A Peierls distortion of the Hubbard model on the chain at n = 1

Spin-½ electrons move on an infinite one-dimensional lattice with sites A and B in each cell. Each cell's bonds, with the far end's cell offset in brackets, are A–B, B–A(1). Each site has two bonds.

  H = −Σ_bonds t T_ij + Σ_sites (U/2) q_i²,

with T_ij = Σ_σ (c†_iσ c_jσ + h.c.) and q_i = n_i − 1. Here t = 1 and U = 6. There is n = 1 electron per site, and e is the ground-state energy per site. A static distortion multiplies t by 1 + u on A–B, and by 1 − u on B–A(1), at an elastic cost Ku² per site, with |u| ≤ 1. For which K does the minimum of Φ = e(u) + Ku² provably lie at u ≠ 0, and where?

Bounds on e, Φ and |u| are rounded outwards (lower ones down, upper ones up), and the limits on K down; a tiny safety margin can shift even round values. Gaps come from the printed numbers.

Lower bounds come from Anderson's argument. In a symmetry-averaged state equivalent terms have equal means, so one cell of H has the same mean as any cluster operator h with the same total coefficient for each type of term. That mean is at least the lowest level of h over all particle numbers. All sites are equivalent. At u ≠ 0 only the symmetries that keep the distortion count, so some types split. The coefficients are optimized on the sites A0 B0 A1 B1, and then on A0 B0 A1 B1 A2 B2 A3 B3, there with T_ij and S_i·S_j allowed on further pairs (S_i the spin at i), in 8 s a point. Sites are named by position, so B1 is site B of cell 1. Upper bounds are from matrix-product states of bond dimension up to 56. The gap between the two is given relative to the energy 0.4200 that the undistorted trial state gains over uncorrelated sites, filled at random so as to minimize just the on-site terms. These have energy 0.

At u = 0, with sites numbered from 1 as listed, the coefficients on four sites round to
  h = −(T_12 + T_34)/2 − T_23 + 0.38(q_1² + q_4²)/2 + 5.62(q_2² + q_3²)/2.
With 0, 1, 2, … electrons the lowest levels are about 6.00, 2.12, −0.45, −0.75, −0.983, −0.75, −0.45, 2.12, 6.00. The proved minimum gives e ≥ −0.9832/2 = −0.4916.

At u = 0.5, the coefficients on four sites round to
  h = −1.5(T_12 + T_34)/2 − 0.5 T_23 + 0.84(q_1² + q_4²)/2 + 5.16(q_2² + q_3²)/2.
The levels are about 6.00, 2.72, 0.17, −0.62, −1.314, −0.62, 0.17, 2.72, 6.00. The proved minimum gives e ≥ −1.3137/2 ≥ −0.6569.

The table's other lower bounds, including all those on 8 sites, come from separate certificates that are not shown. Unless stated otherwise, what follows uses the better lower bound in each row.
u | lower bound, 4 sites | lower bound, 8 sites | upper bound | gap
0 | −0.4916 | −0.4299 | −0.4200 | 2.4%
0.1 | −0.4999 | −0.4462 | – | –
0.2 | −0.5234 | −0.4827 | −0.4814 | 0.31%
0.3 | −0.5592 | −0.5296 | −0.5289 | 0.17%
0.4 | −0.6043 | −0.5833 | −0.5830 | 0.071%
0.5 | −0.6569 | −0.6426 | −0.6423 | 0.071%
0.6 | −0.7156 | −0.7065 | −0.7063 | 0.048%
0.8 | −0.8486 | −0.8463 | −0.8462 | 0.024%
1 | −1.0001 | −1.0001 | – | –

The lattice distorts if some trial state has Φ below the lower bound at u = 0:
  u = 0.2: (−0.4299 + 0.4814)/0.2² proves it for K < 1.287
  u = 0.3: (−0.4299 + 0.5289)/0.3² proves it for K < 1.100
  u = 0.4: (−0.4299 + 0.5830)/0.4² proves it for K < 0.956
  u = 0.5: (−0.4299 + 0.6423)/0.5² proves it for K < 0.849
  u = 0.6: (−0.4299 + 0.7063)/0.6² proves it for K < 0.767
  u = 0.8: (−0.4299 + 0.8462)/0.8² proves it for K < 0.650
So u ≠ 0 for every K < 1.287. The bound from four sites would reach K < 0.602. If the trial energy at u = 0 were exact, the limit would be 1.535.

A symmetry reverses u, and e is concave in u since H is linear in it. So between grid points e lies above the chords of the lower bounds. At K = 1 the best trial state has Φ ≤ −0.4814 + 1 × 0.2² ≤ −0.4414.
range of u | slope of the chord | Φ is at least | verdict
0 to 0.1 | −0.163 | −0.4366 | excluded
0.1 to 0.2 | −0.365 | −0.4431 | possible
0.2 to 0.3 | −0.469 | −0.4439 | possible
0.3 to 0.4 | −0.537 | −0.4396 | excluded
0.4 to 0.5 | −0.593 | −0.4233 | excluded
0.5 to 0.6 | −0.639 | −0.3926 | excluded
0.6 to 0.8 | −0.699 | −0.3465 | excluded
0.8 to 1 | −0.769 | −0.2063 | excluded
Solving for the crossings, and rounding outwards, leaves 0.14 ≤ |u| ≤ 0.29.

At K = 0.71, u = 0.4 gives Φ ≤ −0.4694, which leaves 0.34 ≤ |u| ≤ 0.45. At K = 2, u = 0 gives Φ ≤ −0.4200, which leaves |u| ≤ 0.15. At K = 6, u = 0 gives Φ ≤ −0.4200, which leaves |u| ≤ 0.06.